Young-diagram inequalities for the SU(4) chain of linked squares

For each n ∈ ℤ, the sites aₙ, bₙ, cₙ and dₙ have four states (colours), P swaps two sites, and

H = Σₙ [2 [P(aₙ, bₙ) + P(aₙ, cₙ) + P(bₙ, dₙ) + P(cₙ, dₙ)] + P(dₙ, aₙ₊₁)].

Bound the ground-state energy per cell, e, in exact rationals.

Bounds and percentage ranges are rounded outwards (lower ends down, upper ends up). The gap and percentages come from the printed bounds.

Averaged over n, let x = ⟨P(aₙ, bₙ) + P(aₙ, cₙ) + P(bₙ, dₙ) + P(cₙ, dₙ)⟩/4 and y = ⟨P(dₙ, aₙ₊₁)⟩, so that e = 8x + y. A block here is two groups of sites, with one coupling inside each and one between them. The sum P(A) of all swaps in a group equals Σ(column − row) over the boxes of its Young diagram, which has at most four rows and is written by row lengths. The swaps across are P(A; B) = P(A ∪ B) − P(A) − P(B), and α⊗β → γ gives the diagrams of A, B and A ∪ B. A block's lowest level, averaged over its images under the lattice's symmetries, is a linear inequality on the means, and a linear program combines these.

Single bonds give x ≥ −1 and y ≥ −1, so e ≥ −8 − 1 = −9. Such blocks of three, four, five or six gain nothing in x and y alone.

Bring in the uncoupled p = ⟨P(aₙ, dₙ)⟩, which must cancel in the end:
- P(a₁, b₁, c₁, a₂; d₁) is least for [211]⊗[1] → [2111], at −5 + 2 = −3, so 2x + y + p ≥ −3.
- 2P(a₁, d₁; b₁) − P(a₁, d₁) is least for [11]⊗[1] → [111], at 2(−3 + 1) − (−1) = −3, tied with [2]⊗[1] → [21], so 4x − p ≥ −3.
Then e = 2x + (2x + y + p) + (4x − p) ≥ −2 − 3 − 3 = −8. An optimal point is x = −1, y = 0, p = −1.

All two-group blocks of up to six among seven consecutive sites (ordered a₁, b₁, c₁, d₁, a₂, …), with 11 unknowns, stay at −8. The uncoupled p was picked with hindsight, by trying subsets of the means in this program's certificate.

From above, take products of antisymmetrized blocks. A swap is −1 inside one, and between blocks its mean is the chance of equal colours. Periods of 1, 2 and 3 cells were searched.
- Single sites, repeated every cell: give colour 1 to a₁, colour 2 to b₁, c₁ and colour 3 to d₁. Then x = 0 and y = 0, so e ≤ 0.
- Pairs, repeated every cell: antisymmetrize a₁b₁ in colours {1, 2} and c₁d₁ in colours {3, 4}. Then x = (−2×1 + 2×0)/4 = −1/2 and y = 0, so e ≤ −4.
- Up to four sites, repeated every cell: antisymmetrize a₁b₁c₁d₁ in a singlet. Then x = −1 and y = 1/4, so e ≤ −31/4 = −7.75.

Numerically, weighted clusters of 8 sites certify e ≥ −7.881 (0.3 s for the best cluster tried), and a matrix-product state of bond dimension 32 certifies e ≤ −7.847 (5 s). The gap between the rational bounds −8 and −31/4 is 0.250, about 2.5% of the best upper bound's depth below the infinite-temperature energy of 2.25. By the numerical bounds, the rational lower bound's own error is 47 to 62% of that gap.

The matrix-product state has x = −0.987, y = 0.050 and p = −0.964 (uncertified). Its excess over −8 is the sum of each inequality's slack times its multiplier:

inequality | slack | multiplier | product
x ≥ −1 | 0.013 | 2 | 0.026
2x + y + p ≥ −3 | 0.112 | 1 | 0.112
4x − p ≥ −3 | 0.016 | 1 | 0.016

These products, from the rounded means, add up to 0.154.